Quantum energy of a crystal with the half-Heusler structure at T = 1/10

An infinite crystal has lattice vectors (0, 2, 2), (2, 0, 2) and (2, 2, 0), with A of mass 1 at (0, 0, 0), B of mass 3 at (1, 1, 1) and C of mass 8 at (2, 2, 2). Each pair along a unit vector n has energy ½κ(n·(u − u′))² in its displacements, with κ = 3 at distance √3 and κ = 2 at distance 2. With ħ and Boltzmann's constant 1, bound W, the excess of the quantum over the classical mean energy per mode.

Bounds are rounded outwards (lower ones down, upper ones up), and the gaps between them come from the printed numbers.

W is the mean of g = T(y coth y − 1), y = 5√x, over the eigenvalues x = ω² of D, the matrix of force constants with each row divided by the mass of its site. As a sum of 2Tx/(x + ν²) over Matsubara frequencies ν, g(x) has derivatives of alternating sign. Since (a − b)² ≤ 2a² + 2b² for each spring, x is at most twice the highest ω² of one atom with the rest clamped, so x ≤ 16.

Site A has four springs of 3 to mass 3 and six springs of 2 to mass 8, so its own block of D has eigenvalues 8, 8, 8 and it adds to tr D² 3×8² + 4×3 + 6×1/2 = 207.
Site B has four springs of 3 to mass 8 and four springs of 3 to mass 1, so its own block of D has eigenvalues 8/3, 8/3, 8/3 and it adds to tr D² 3×(8/3)² + 4×3/8 + 4×3 = 209/6.
Site C has four springs of 3 to mass 3 and six springs of 2 to mass 1, so its own block of D has eigenvalues 1, 1, 1 and it adds to tr D² 3×1² + 4×3/8 + 6×1/2 = 15/2.

For k = 0, 1, …, the moments mₖ = ⟨xᵏ⟩ begin 1, 35/9, 748/27, 37501/162, 3914693/1944, then about 17718.0. The means of (16 − x)xᵏ begin 109/9, 932/27, 34307/162, 3285499/1944, then about 14501.7. These means, and the rules and series below, use the unrounded moments.

A Gauss, Radau or Lobatto rule replaces the spectrum by a few weighted nodes with the same moments up to order K, fixing none, one or both ends of x's range as nodes. The others are the roots of a polynomial that is orthogonal under the weight which vanishes at those ends. The rule integrates a Hermite interpolant of g, whose remainder has one sign, so rules with a node at 0 give lower bounds and the others upper bounds.
K = 1: Lobatto gives (109/144) g(0) + (35/144) g(16), so W ≥ 0.461.
   Gauss gives g(35/9), so W ≤ 0.887.
K = 2: Radau gives 0.4541 g(0) + 0.5459 g(748/105), so W ≥ 0.673.
   Radau gives 0.9210 g(932/327) + 0.07899 g(16) ≈ 0.6853 + 0.1501, so W ≤ 0.836.
K = 3: Lobatto gives 0.4053 g(0) + 0.5703 g(6.135) + 0.02436 g(16) ≈ 0 + 0.649 + 0.046, so W ≥ 0.695.
   Gauss, from the roots of 6114x² − 60143x + 64509, gives 0.6394 g(1.225) + 0.3606 g(8.612) ≈ 0.290 + 0.493, so W ≤ 0.783.
K = 4: Radau, from the roots of 774108x² − 8270421x + 12837818, gives 0.1652 g(0) + 0.4999 g(1.885) + 0.3349 g(8.799) ≈ 0 + 0.293 + 0.463, so W ≥ 0.756.
   Radau, from the roots of 1601772x² − 15348193x + 15736546, gives 0.62695 g(1.1676) + 0.3707 g(8.414) + 0.002354 g(16) ≈ 0.2760 + 0.5006 + 0.0045, so W ≤ 0.782.

Gaps are relative to the last row's midpoint, W ≈ 0.771, and some odd K are skipped.
K | W ≥ | W ≤ | gap/W
5 | 0.758 | 0.773 | 1.9%
6 | 0.7637 | 0.7722 | 1.1%
7 | 0.7654 | 0.7713 | 0.77%
8 | 0.7696 | 0.7713 | 0.22%
10 | 0.77027 | 0.77077 | 0.065%
12 | 0.77040 | 0.77066 | 0.034%
These rules and 12 exact moments took 1 s. The Wigner–Kirkwood series begins with about 3.241 − 38.48 + 765.5 − 16648 ≈ −15918, with growing terms. Over a range of T, K = 8 gives:
T | W ≥ | W ≤
2/5 | 0.529698 | 0.529700
1/5 | 0.67765 | 0.67783
1/10 | 0.7696 | 0.7713
1/20 | 0.8177 | 0.8211
1/40 | 0.8418 | 0.8461

The derivatives of √x alternate too, so the K = 12 rules put the zero-point energy per mode at 0.8687 ≤ ⟨ω⟩/2 ≤ 0.8704.